Two-mode Rabi model: bounds on ⟨a†a⟩

A doublet (σz = ±1, σ₊ = σ₋† = |↑⟩⟨↓|) couples to untruncated oscillators a and b. In units of a's quantum,
H = a†a + b†b + 0.1σz + 0.2(ab + a†b†)(σ₊ + σ₋).
Enclose ⟨a†a⟩ in the lowest of the states that H connects to |1,0,↑⟩ (one quantum in a, none in b).

Bounds are rounded outwards (lower ones down, upper ones up), and pivots are rounded down. Widths come from the printed numbers.

abσ₋ annihilates |1,0,↑⟩, and a†b†σ₋ and a†b†σ₊ alternately generate |1,0,↑⟩, |2,1,↓⟩, |3,2,↑⟩, |4,3,↓⟩, |5,4,↑⟩, …. In this chain d(n) = ⟨n|H|n⟩ and β(n) = ⟨n−1|H|n⟩², counting sites from 0.
|2j+1,2j,↑⟩: d(2j) = (2j+1) + 2j + 0.1 = 4j + 1.1, β(2j) = 0.04(2j+1)(2j).
|2j+2,2j+1,↓⟩: d(2j+1) = (2j+2) + (2j+1) − 0.1 = 4j + 2.9, β(2j+1) = 0.04(2j+2)(2j+1).
Thus d = 1.1, 2.9, 5.1, 6.9, 9.1, 10.9, 13.1, 14.9, … and β = 0, 0.08, 0.24, 0.48, 0.8, 1.2, 1.68, 2.24, ….

The lowest state is a trial state for H + εa†a, whose lowest level therefore obeys E(ε) ≤ E(0) + ε⟨a†a⟩. So E(0) is needed from above, and E(±ε) from below. The state ψ = (50, −8, 1) has Σψ² = 2565 and Σdψ² = 2750 + 185.6 + 5.1 = 2940.7, and the links subtract 2(400√0.08 + 8√0.24) ≥ 234.11, so ⟨H⟩ ≤ (2940.7 − 234.11)/2565 ≤ 1.0553. Its own value of a†a, (2500 + 128 + 3)/2565 ≈ 1.03, is no bound.

For ε = 0.05, d(2j) = 4.1j + 1.15 and d(2j+1) = 4.1j + 3. For any weight q > 0, a link can lower the energy by at most qψ(n)² + (β/q)ψ(n−1)², by a completed square. So H ≥ diag R, with R(n) = d(n) − q(n) − β(n+1)/q(n+1) and q(0) = 0. The weights q(2j) = 1.25(2j+1) and q(2j+1) = 1.25(2j+2) give, for n ≥ 1,
R(2j) = 4.1j + 1.15 − 1.25(2j+1) − 0.032(2j+1) = 1.536j − 0.132,
R(2j+1) = 4.1j + 3 − 1.25(2j+2) − 0.032(2j+2) = 1.536j + 0.436.
Beyond site 3, R(n) ≥ R(4) = 2.94 ≥ x = 1.1062, so there the pivots of H − x, eliminated inwards by p(n) = d(n) − x − β(n+1)/p(n+1), are at least q(n). From q(4) = 6.25, rounding down:
p(3): 5.9938 − 0.8/6.25 → 5.8658
p(2): 4.1438 − 0.48/5.8658 → 4.0619
p(1): 1.8938 − 0.24/4.0619 → 1.8347
p(0): 0.0438 − 0.08/1.8347 → 0.0001
All are positive, so E(0.05) ≥ 1.1062.

For ε = −0.05, d(2j) = 3.9j + 1.05 and d(2j+1) = 3.9j + 2.8. The same q gives R(2j) = 1.336j − 0.232 and R(2j+1) = 1.336j + 0.236. Beyond site 3, R(n) ≥ R(4) = 2.44 ≥ x = 1.0037, and from q(4) = 6.25:
p(3): 5.6963 − 0.8/6.25 → 5.5683
p(2): 3.9463 − 0.48/5.5683 → 3.86
p(1): 1.7963 − 0.24/3.86 → 1.7341
p(0): 0.0463 − 0.08/1.7341 → 0.0001
So E(−0.05) ≥ 1.0037.

Hence ⟨a†a⟩ ≥ (1.1062 − 1.0553)/0.05 = 1.018 and ⟨a†a⟩ ≤ (1.0553 − 1.0037)/0.05 = 1.032. With more digits in the energies, and ⟨a†a⟩ ≈ 1.03 as the scale:
last site kept | ε | lower | upper | width/⟨a†a⟩
1 | ±0.1 | 1.008 | 1.042 | 0.033
1 | ±0.01 | 0.87 | 1.18 | 0.30
1 | ±0.001 | −0.50 | 2.55 | 3.0
3 | ±0.1 | 1.0239 | 1.0268 | 0.0028
3 | ±0.01 | 1.02505 | 1.02549 | 4.3e-4
3 | ±0.001 | 1.0245 | 1.0260 | 0.0015
5 | ±0.1 | 1.0239 | 1.0268 | 0.0028
5 | ±0.01 | 1.02512 | 1.02542 | 2.9e-4
5 | ±0.001 | 1.025255 | 1.025285 | 2.9e-5

The curvature −E″(0) ≈ 0.029 adds about 0.029|ε| to the width at small ε, while errors in the energies are divided by |ε|. From the row with last site 5 and ε = ±0.001, 1.025255 ≤ ⟨a†a⟩ ≤ 1.025285.